LiB⁷⁺ at a bond length of 0.5: bounding the mean inverse distance from the nucleus of charge 3 from both sides by a moment bootstrap

An electron moves around two fixed nuclei on the z axis: A, of charge 5, at z = −0.25, and B, of charge 3, at z = 0.25. The boron nucleus is A, not B. The electron's distances are a from A and b from B. E is the ground-state energy. In atomic units, without the constant Coulomb energy between A and B,
  H = −∇²/2 + V, with V = −5/a − 3/b.
Take it as known from a trial state that E ≤ −18.9173. The trial state's other means are not bounds, however. The task is to bound the mean inverse distance from the nucleus of charge 3 in the exact state, without a basis set.

Use the prolate spheroidal coordinates λ = 2(a + b) and μ = 2(a − b), and let p = λ² − μ², so that λ ≥ 1, −1 ≤ μ ≤ 1 and V = 8μ/p − 32λ/p. The lowest state is unique and has no nodes, so it is a function of λ and μ. With Δ = ∇²,
  |∇λ|² = 16(λ² − 1)/p, |∇μ|² = 16(1 − μ²)/p, ∇λ·∇μ = 0, Δλ = 32λ/p, Δμ = −32μ/p.
The quantity to bound is the mean of O = 4λ/p + 4μ/p. In the trial state, which comes from a large variational calculation, this mean is about 2.43 (computed).

Let ψ be the lowest state, ⟨X⟩ the mean of X with weight |ψ|², and g = ∇ ln ψ. For any function f, ⟨f(H − E)⟩ = 0, which after integrating by parts reads
  ⟨f|g|²/2 + f(V − E) − Δf/4⟩ = 0.
For any vector field Y, integrating by parts gives
  ⟨Y·g + div Y/2⟩ = 0,
where div(h∇v) = ∇h·∇v + hΔv. Here Y and ∇f must stay bounded near the charges, have no jumps, and grow at most like a power, so that no boundary term is left. The bootstrap keeps a few of these identities, forgets that they come from a wave function, and allows any probability distribution of the configuration and of g that satisfies them. The bound is the most extreme mean of any allowed distribution. An identity that this distribution already satisfies can't improve it alone. One that it violates may not either, if other distributions tie with it. To prove a bound, add the identities with multipliers, so that f and Y become sums. Completing the square in g gives
  ⟨f(V − E) − Δf/4 + div Y/2 − |Y|²/(2f)⟩ ≤ 0, provided that f ≥ 0.
As f ≥ 0, this stays true with E raised to −18.9173. Call the function in these brackets U. Then if O + U ≥ C everywhere, ⟨O⟩ ≥ C, and if O − U ≤ C everywhere, ⟨O⟩ ≤ C. “Proved” means that this was verified rigorously for all configurations by Bernstein subdivision. Proved bounds are rounded outwards. Limits are for ε → 0⁺, and a vanishing probability can still add to a mean that is large there. The distributions are rounded, so they meet even the kept identities only to within about 3% of their terms.

Each round scans a list of 26 simple identities for single additions, taking each f with its matching Y. It also looks for groups, by adding all the identities up to some degree and, if they gain, dropping the least useful in turn. It sets aside additions that gain too little, are numerically doubtful, or would bring more than 6 new identities or 14 in all. Of the rest it keeps the one with the largest estimate of ln(old gap/new gap)/(n + 1), even if another has a better bound. Here n is the number of identities added, and the gap is to the trial state's mean of O. Any other additions shown are picked afterwards, and only if their bounds are worse and don't nearly tie. The tests on the distributions also come afterwards, and play no part in the choice.

First the lower bound. Start with (1) and (2):
  (1) f = 1: ⟨|g|²⟩/2 + 8⟨μ/p⟩ − 32⟨λ/p⟩ − E = 0.
  (2) Y = ∇λ: ⟨∇λ·g⟩ + 16⟨λ/p⟩ = 0.
These alone give nothing beyond the range of O itself (computed).

Round 1. Some of the candidate identities:
  (3) f = μ: ⟨μ|g|²⟩/2 + 8⟨μ/p⟩ − 32⟨λμ/p⟩ + 8⟨μ²/p⟩ − E⟨μ⟩ = 0.
  (4) Y = μ∇λ: ⟨μ∇λ·g⟩ + 16⟨λμ/p⟩ = 0.
  (5) Y = λ∇μ: ⟨λ∇μ·g⟩ − 16⟨λμ/p⟩ = 0.
  (6) Y = ∇μ: ⟨∇μ·g⟩ − 16⟨μ/p⟩ = 0.
Adding identities to those kept so far would give (computed):
  (3) and (4): no gain (meaning under about 1% of what is left to gain)
  (5): no gain
  (6): ⟨O⟩ ≥ 2.14
Keep (6). With f = 0.3328 and Y = 0.416∇λ + 0.416∇μ, ⟨O⟩ ≥ 2.13 is proved.
The allowed distribution with the smallest ⟨O⟩ is about this one (computed), which no wave function has:
  probability 0.714 at λ = 2, μ = −1 (on the axis, 0.25 from A), with g = −1.25∇λ − 1.25∇μ
  probability 0.25 at λ = 1, μ = −0.5 (between A and B, 0.13 from A), with g = −1.25∇λ − 1.25∇μ
  probability 0.036 at λ = 1, μ = 0 (between A and B, in the midplane), with g = −1.25∇λ − 1.25∇μ
  probability 0.094ε at λ = 1 + ε, μ = 1 (at B), with g = −1.25∇λ − 1.25∇μ

Round 2. Some of the candidate identities, tested on this distribution with E = −18.9173:
  (5) as above.
    Here the left side is −5.72 + 9.53 ≈ 3.81.
  (7) f = λ: ⟨λ|g|²⟩/2 − 8⟨λ/p⟩ − 32⟨λ²/p⟩ + 8⟨λμ/p⟩ − E⟨λ⟩ = 0.
    Here the left side is 21.4 − 7.1 − 43.8 − 4.8 + 32.4 ≈ −1.9.
  (8) Y = λ∇λ: ⟨λ∇λ·g⟩ + 24⟨λ²/p⟩ − 8⟨1/p⟩ = 0.
    Here the left side is −28.6 + 32.8 − 5.2 ≈ −1.0.
  (3) as above.
    Here the left side is −10.5 − 2.9 + 19.1 + 2.9 − 15.9 ≈ −7.3.
  (4) as above.
    Here the left side is 14.3 − 9.5 ≈ 4.8.
  (9) Y = μ∇μ: ⟨μ∇μ·g⟩ + 8⟨1/p⟩ − 24⟨μ²/p⟩ = 0.
    Here the left side is 2.50 + 5.23 − 8.84 ≈ −1.11.
Adding identities to those kept so far would give (computed):
  (5): no gain
  (7) and (8): no gain
  (3) and (4): no gain
  (3), (4), (5), (7), (8) and (9): ⟨O⟩ ≥ 2.330
Keep (3), (4), (5), (7), (8) and (9). Leaving one of them out would give, for example (computed):
  (3), (4), (5), (7) and (9) alone: ⟨O⟩ ≥ 2.201
  (3), (4), (7), (8) and (9) alone: ⟨O⟩ ≥ 2.220
With f = 0.4252 + 0.1951λ − 0.214μ and Y = (0.577 + 0.3λ − 0.35μ)∇λ + (0.191 + 0.3λ − 0.36μ)∇μ, ⟨O⟩ ≥ 2.327 is proved.
The allowed distribution with the smallest ⟨O⟩ is about this one (computed), which no wave function has:
  probability 0.45 at λ = 1.25, μ = −0.75 (0.13 from A), with g = −1.46∇λ − 1.01∇μ
  probability 0.38 at λ = 1.48, μ = 0.22 (0.32 from B), with g = −1.42∇λ − 0.833∇μ
  probability 0.17 at λ = 2.15, μ = −1 (on the axis, 0.29 from A), with g = −1.48∇λ − 1.13∇μ
  probability 0.11ε at λ = 1/ε + 1, μ = 0 (far away, in the midplane), with g = −1.54∇λ − 1.54∇μ

Round 3. Some of the candidate identities, tested on this distribution with E = −18.9173:
  (10) f = λ²: ⟨λ²|g|²⟩/2 + 8⟨1/p⟩ − 24⟨λ²/p⟩ − 32⟨λ³/p⟩ + 8⟨λ²μ/p⟩ − E⟨λ²⟩ = 0.
    Here the left side tends to +∞.
  (11) f = μ²: ⟨μ²|g|²⟩/2 − 8⟨1/p⟩ + 24⟨μ²/p⟩ − 32⟨λμ²/p⟩ + 8⟨μ³/p⟩ − E⟨μ²⟩ = 0.
    Here the left side is 6.5 − 5.4 + 7.4 − 13.8 − 1.9 + 8.4 ≈ 1.2.
  (12) Y = μ²∇λ: ⟨μ²∇λ·g⟩ + 16⟨λμ²/p⟩ = 0.
    Here the left side is −7.58 + 6.88 ≈ −0.70.
Adding identities to those kept so far would give (computed):
  (10): ⟨O⟩ ≥ 2.356
  (11) and (12): ⟨O⟩ ≥ 2.339
Keep (10). With f = 0.6376 + 0.111λ − 0.27μ + 0.004λ² and Y = (0.818 + 0.21λ − 0.415μ)∇λ + (0.38 + 0.2λ − 0.46μ)∇μ, ⟨O⟩ ≥ 2.353 is proved.
The allowed distribution with the smallest ⟨O⟩ is about this one (computed), which no wave function has:
  probability 0.407 at λ = 1.25, μ = −0.77 (0.12 from A), with g = −1.41∇λ − 0.994∇μ
  probability 0.29 at λ = 2.28, μ = −0.7 (0.40 from A), with g = −1.44∇λ − 1.05∇μ
  probability 0.23 at λ = 1.2, μ = 0.29 (0.23 from B), with g = −1.36∇λ − 0.697∇μ
  probability 0.073 at λ = 2.5, μ = 0.66 (0.46 from B), with g = −1.4∇λ − 0.757∇μ

Round 4. Some of the candidate identities, tested on this distribution with E = −18.9173:
  (11) as above.
    Here the left side is 5.9 − 5.3 + 7.2 − 13.1 − 1.6 + 8.2 ≈ 1.3.
  (13) Y = λ²∇μ: ⟨λ²∇μ·g⟩ − 16⟨λ²μ/p⟩ = 0.
    Here the left side is −10.0 + 9.7 ≈ −0.3.
  (14) Y = λ²μ∇μ: ⟨λ²μ∇μ·g⟩ + 8⟨λ²/p⟩ − 24⟨λ²μ²/p⟩ = 0.
    Here the left side is 4.1 + 10.4 − 14.4 ≈ 0.1.
  (12) as above.
    Here the left side is −6.86 + 6.57 ≈ −0.29.
  (15) f = λμ: ⟨λμ|g|²⟩/2 + 8⟨λμ²/p⟩ − 32⟨λ²μ/p⟩ − E⟨λμ⟩ = 0.
    Here the left side is −9.8 + 3.3 + 19.4 − 12.4 ≈ 0.5.
  (16) Y = λμ∇λ: ⟨λμ∇λ·g⟩ + 24⟨λ²μ/p⟩ − 8⟨μ/p⟩ = 0.
    Here the left side is 11.6 − 14.6 + 2.5 ≈ −0.5.
  (17) f = λ³: ⟨λ³|g|²⟩/2 + 24⟨λ/p⟩ − 48⟨λ³/p⟩ − 32⟨λ⁴/p⟩ + 8⟨λ³μ/p⟩ − E⟨λ³⟩ = 0.
    Here the left side is 84 + 22 − 98 − 113 − 7 + 109 ≈ −3.
  (18) Y = λ³∇λ: ⟨λ³∇λ·g⟩ + 40⟨λ⁴/p⟩ − 24⟨λ²/p⟩ = 0.
    Here the left side is −107 + 141 − 31 ≈ 3.
Adding identities to those kept so far would give (computed):
  (11) and (13): ⟨O⟩ ≥ 2.375
  (14): no gain
  (12): no gain
  (15) and (16): no gain
  (17) and (18): no gain
Keep (11) and (13). Leaving one of them out would give, for example (computed):
  (11) alone: ⟨O⟩ ≥ 2.362
  (13) alone: no gain
With f = 0.8168 + 0.131λ − 0.3207μ + 0.007λ² + 0.022μ² and Y = (1.0734 + 0.267λ − 0.47μ)∇λ + (0.495 + 0.27λ − 0.6μ − 0.04λ²)∇μ, ⟨O⟩ ≥ 2.372 is proved.

Now the upper bound. Start with (1) and (2).
With f = 0.5 and Y = 1.25∇λ, ⟨O⟩ ≤ 15.6 is proved.
The allowed distribution with the largest ⟨O⟩ is about this one (computed), which no wave function has:
  probability 1 at λ = 2, μ = 1 (on the axis, 0.25 from B), with g = −2.5∇λ
  probability 2.9ε at λ = 1 + ε, μ = 1 (at B), with g = −2.5∇λ
  probability 0.78ε at λ = 1, μ = ε − 1 (at A), with g = −2.5∇λ

Round 1. Some of the candidate identities, tested on this distribution with E = −18.9173:
  (6) as above.
    Here the left side is 0 − 22.3 ≈ −22.3.
  (9) as above.
    Here the left side is 0 + 17.4 − 52.2 ≈ −34.8.
  (3) as above.
    Here the left side is 50.0 + 11.1 − 55.3 + 17.4 + 18.9 ≈ 42.1.
  (4) as above.
    Here the left side is −40.0 + 27.6 ≈ −12.4.
Adding identities to those kept so far would give (computed):
  (6): ⟨O⟩ ≤ 13.1
  (9): ⟨O⟩ ≤ 3.5
  (3) and (4): ⟨O⟩ ≤ 11.0
Keep (9). With f = 0.5 and Y = 0.8∇λ − 0.54μ∇μ, ⟨O⟩ ≤ 3.52 is proved.
The allowed distribution with the largest ⟨O⟩ is about this one (computed), which no wave function has:
  probability 0.64 at λ = 1.36, μ = −0.71 (0.16 from A), with g = −1.6∇λ − 0.767∇μ
  probability 0.36 at λ = 1.36, μ = 0.72 (0.16 from B), with g = −1.6∇λ + 0.778∇μ

Round 2. Some of the candidate identities, tested on this distribution with E = −18.9173:
  (6) as above.
    Here the left side is −1.27 + 2.29 ≈ 1.02.
  (3) as above.
    Here the left side is −2.82 − 1.14 + 6.22 + 3.04 − 3.69 ≈ 1.61.
  (4) as above.
    Here the left side is 3.11 − 3.11 ≈ 0.00.
  (7) as above.
    Here the left side is 20.0 − 8.1 − 44.2 − 1.6 + 25.7 ≈ −8.2.
  (10) as above.
    Here the left side is 27.2 + 6.0 − 33.1 − 60.1 − 2.1 + 35.0 ≈ −27.1.
  (19) Y = μ²∇μ: ⟨μ²∇μ·g⟩ + 16⟨μ/p⟩ − 32⟨μ³/p⟩ = 0.
    Here the left side is −0.62 − 2.29 + 2.22 ≈ −0.69.
Adding identities to those kept so far would give (computed):
  (6): ⟨O⟩ ≤ 3.48
  (3), (4), (6), (7), (10) and (19): ⟨O⟩ ≤ 2.69
  (3) and (4): ⟨O⟩ ≤ 3.44
Keep (3), (4), (6), (7), (10) and (19). Leaving one of them out would give, for example (computed):
  (3), (4), (6), (7) and (10) alone: ⟨O⟩ ≤ 3.26
  (3), (4), (6), (7) and (19) alone: ⟨O⟩ ≤ 2.85
With f = 0.929 − 0.075λ + 0.292μ + 0.012λ² and Y = (1.24 + 0.4μ)∇λ + (0.44 − 0.636μ − 0.36μ²)∇μ, ⟨O⟩ ≤ 2.71 is proved.
The allowed distribution with the largest ⟨O⟩ is about this one (computed), which no wave function has:
  probability 0.628 at λ = 1.38, μ = −0.52 (0.22 from A), with g = −1.48∇λ − 0.967∇μ
  probability 0.19 at λ = 1.35, μ = 0.69 (0.17 from B), with g = −1.44∇λ + 0.16∇μ
  probability 0.13 at λ = 2.44, μ = −0.63 (0.45 from A), with g = −1.56∇λ − 1.1∇μ
  probability 0.052 at λ = 2.9, μ = −1 (on the axis, 0.48 from A), with g = −1.61∇λ − 1.38∇μ
  probability 0.31ε at λ = 1, μ = ε − 1 (at A), with g = −1.46∇λ − 1.25∇μ

Round 3. Some of the candidate identities, tested on this distribution with E = −18.9173:
  (8) as above.
    Here the left side is −25.9 + 32.2 − 5.7 ≈ 0.6.
  (5) as above.
    Here the left side is −6.34 + 5.69 ≈ −0.65.
  (13) as above.
    Here the left side is −9.40 + 8.08 ≈ −1.32.
  (16) as above.
    Here the left side is 11.7 − 12.1 + 2.2 ≈ 1.8.
Adding identities to those kept so far would give (computed):
  (8): ⟨O⟩ ≤ 2.686
  (16): ⟨O⟩ ≤ 2.671
  (5), (8) and (13): ⟨O⟩ ≤ 2.610
Keep (5), (8) and (13). Leaving one of them out would give, for example (computed):
  (5) and (8) alone: ⟨O⟩ ≤ 2.637
  (8) and (13) alone: ⟨O⟩ ≤ 2.686
With f = 0.9855 − 0.18λ + 0.345μ + 0.016λ² and Y = (1.268 − 0.13λ + 0.5μ)∇λ + (0.75 − 0.3λ − 0.545μ + 0.04λ² − 0.38μ²)∇μ, ⟨O⟩ ≤ 2.615 is proved.
One more round was tried, but did not end in a better proved bound.

Together, 2.372 ≤ ⟨O⟩ ≤ 2.615.